Exactly solvable pieces for the spin-1/2 Heisenberg model on the triangle-decorated tungsten carbide net, J = (1, 1)

Spins 1/2 sit on the infinite tungsten carbide net with an extra site joined to both ends of every bond. Its 3D cell has eight sites (A1, A2, B1 to B6), and A2(−1,0,0) is A2 shifted by (−1,0,0) cells. Each cell's 18 bonds form two symmetry classes:
class 1, J₁ = 1: A1–A2, A1–A2(−1,0,0), A1–A2(0,1,0), A1–A2(0,0,1), A1–A2(−1,0,1), A1–A2(0,1,1) (original bonds, making a connected net)
class 2, J₂ = 1: A1–B1, A1–B2, A1–B3, A1–B4, A1–B5(0,1,1), A1–B6(−1,0,0), A2–B1, A2–B2(0,0,−1), A2–B3(1,0,−1), A2–B4(0,−1,0), A2–B5, A2–B6 (making a connected net)
H = Σ J Sᵢ·Sⱼ counts each bond once, with ħ = 1. Bound the ground-state energy per site, e.

Decimal bounds are rounded outwards (lower ones down, upper ones up). Gaps and percentages come from the printed numbers.

Let cₖ be the mean of ⟨S·S⟩ over class k. The classes have 3/4 and 3/2 bonds per site, so e = (3/4)c₁ + (3/2)c₂. An operator inequality on a small piece, averaged over its symmetry copies, constrains c₁ and c₂ in any state. Minimizing e under such constraints gives a lower bound. A piece's sites are numbered as listed, and a sum of spins shares its letter with its quantum number.

Single bonds allow −3/4 ≤ c₁, c₂ ≤ 1/4, so e ≥ −27/16, with the optimum c = (−3/4, −3/4).

Stars.
(a) On the six-arm star {A1, B1, B2, B3, B4, B6(−1,0,0), B5(0,1,1)}, K = S₂+…+S₇ and T = S₁+K give S₁·K = (1/2)T(T+1) − (1/2)K(K+1) − 3/8, with minimum −2 at (K, T) = (3, 5/2) (next −3/2 at (2, 3/2), then −1 at (1, 1/2)). Its six bonds of class 2 give 6c₂ ≥ −2, which the last optimum's −9/2 violates.
(b) On the twelve-arm star {A1, A2, B1, B2, B3, B4, A2(−1,0,0), A2(0,1,0), A2(0,0,1), B6(−1,0,0), A2(−1,0,1), A2(0,1,1), B5(0,1,1)}, K = S₂+…+S₁₃ and T = S₁+K give S₁·K = (1/2)T(T+1) − (1/2)K(K+1) − 3/8, with minimum −7/2 at (K, T) = (6, 11/2) (next −3 at (5, 9/2), then −5/2 at (4, 7/2)). Its six class-1 and six class-2 bonds give 6c₁ + 6c₂ ≥ −7/2, which the last optimum's −9 violates.
By (a) and (b), e = (1/8)(6c₂) + (1/8)(6c₁ + 6c₂) ≥ −1/4 − 7/16 = −11/16, now at c = (−1/4, −1/3).

Simplices.
(c) On the triangle {A1, A2, B1}, T = S₁+S₂+S₃ gives S₁·S₂ + S₁·S₃ + S₂·S₃ = (1/2)T(T+1) − 9/8, with minimum −3/4 at T = 1/2 (next 3/4 at 3/2). Its bonds 1–2 (class 1) and 1–3, 2–3 (class 2) give c₁ + 2c₂ ≥ −3/4, which the last optimum's −11/12 violates.
By (c), e = (3/4)(c₁ + 2c₂) ≥ −9/16, now at c = (−1/3, −5/24).

Complete multipartite pieces.
(d) On the complete bipartite graph of 2 + 3 sites {A1, A1(0,0,1), A2(0,0,1), A2(−1,0,1), A2(0,1,1)}, K = S₁+S₂, L = S₃+S₄+S₅ and T = K+L give K·L = (1/2)T(T+1) − (1/2)L(L+1) − (1/2)K(K+1), with minimum −5/2 at (K, L, T) = (1, 3/2, 1/2) (next −1 at (1, 1/2, 1/2) and (1, 3/2, 3/2)). Its six bonds of class 1 give 6c₁ ≥ −5/2, which the last optimum's −2 satisfies.
They gain nothing, as c = (−1/3, −5/24) still satisfies the one inequality kept for these pieces.

Pieces with weighted inner bonds gain nothing, as c = (−1/4, −1/4) has the same energy and satisfies the earlier ones and all 14 inequalities kept for these pieces, which aren't listed here.

Trial states give upper bounds.
Point the spins in a plane, with A1 at 0°, A2 at 120°, B1 at 240°, B2 at 240°, B3 at 240°, B4 at 240°, B5 at 240°, B6 at 240° in every cell. Then c₁ = (1/4)cos 120° and c₂ = (1/4)cos 120°, so e ≤ −9/32 = −0.28125.
Or isolate the three-arm stars {A1, B1, B2, B3} and {A2, B5, B6, B4(0,−1,0)}, repeated in every cell. Rotation-averaged ground states make all other bonds vanish. On {A1, B1, B2, B3}, K = S₂+S₃+S₄ and T = S₁+K give S₁·K = (1/2)T(T+1) − (1/2)K(K+1) − 3/8, with minimum −5/4 at (K, T) = (3/2, 1). So e ≤ (−2 × 5/4)/8 = −5/16 = −0.3125.

Each row keeps the pieces above it, except in the last column. Gaps run from the exact fractions above to the −5/16 of the product of pieces, relative to its magnitude.
pieces added | inequalities kept for these pieces (the strongest for each left side) | e ≥ | gap | e ≥ from these and single bonds
single bonds | 4 | −1.6875 | 440% | −1.6875
stars | 7 | −0.6875 | 120% | −0.6875
simplices | 1 | −0.5625 | 80% | −0.5625
complete multipartite pieces | 1 | −0.5625 | 80% | −1.4375
pieces with weighted inner bonds | 14 | −0.5625 | 80% | −0.5625
The last column also rests on:
  2c₁ + 4c₂ ≥ −3/2, from weights 1 (1–2, 1–3, 1–4, 1–5, 2–3, 4–5) on the bow tie {A1, A2, B1, B2, A2(0,0,1)}
  for complete multipartite pieces, e = (3/2)c₂ + (1/8)(6c₁) ≥ −9/8 − 5/16 = −23/16
  for pieces with weighted inner bonds, e = (3/8)(2c₁ + 4c₂) ≥ −9/16
Of the inequalities kept in all rows together, 18 aren't printed above, as no bound in the table needs them.

So −0.5625 ≤ e ≤ −0.3125. With e ≤ −5/16, single bonds and the lettered inequalities force c₁ ≥ −0.417; −0.334 ≤ c₂ ≤ 0.000.

Varying J₂ alone also uses:
  6c₁ ≥ −2, from equal weights on the six-arm star {A1, A2, A2(−1,0,0), A2(0,1,0), A2(0,0,1), A2(−1,0,1), A2(0,1,1)}
  4c₁ + 6c₂ ≥ −5/2, from weights 2 (1–2, 1–3, 1–4, 1–5) and 1 (2–3, 4–5) on the bow tie {A1, A2, B1, B2, A2(0,0,1)}
The bound is then a broken line:
J₂ | optimal c | e ≥
0 to 3/4 | (−1/3, −7/36) | −1/4 − (7/24)J₂
3/4 to 1 | (−1/4, −1/4) | −3/16 − (3/8)J₂
1 to 2 | (−1/12, −1/3) | −1/16 − (1/2)J₂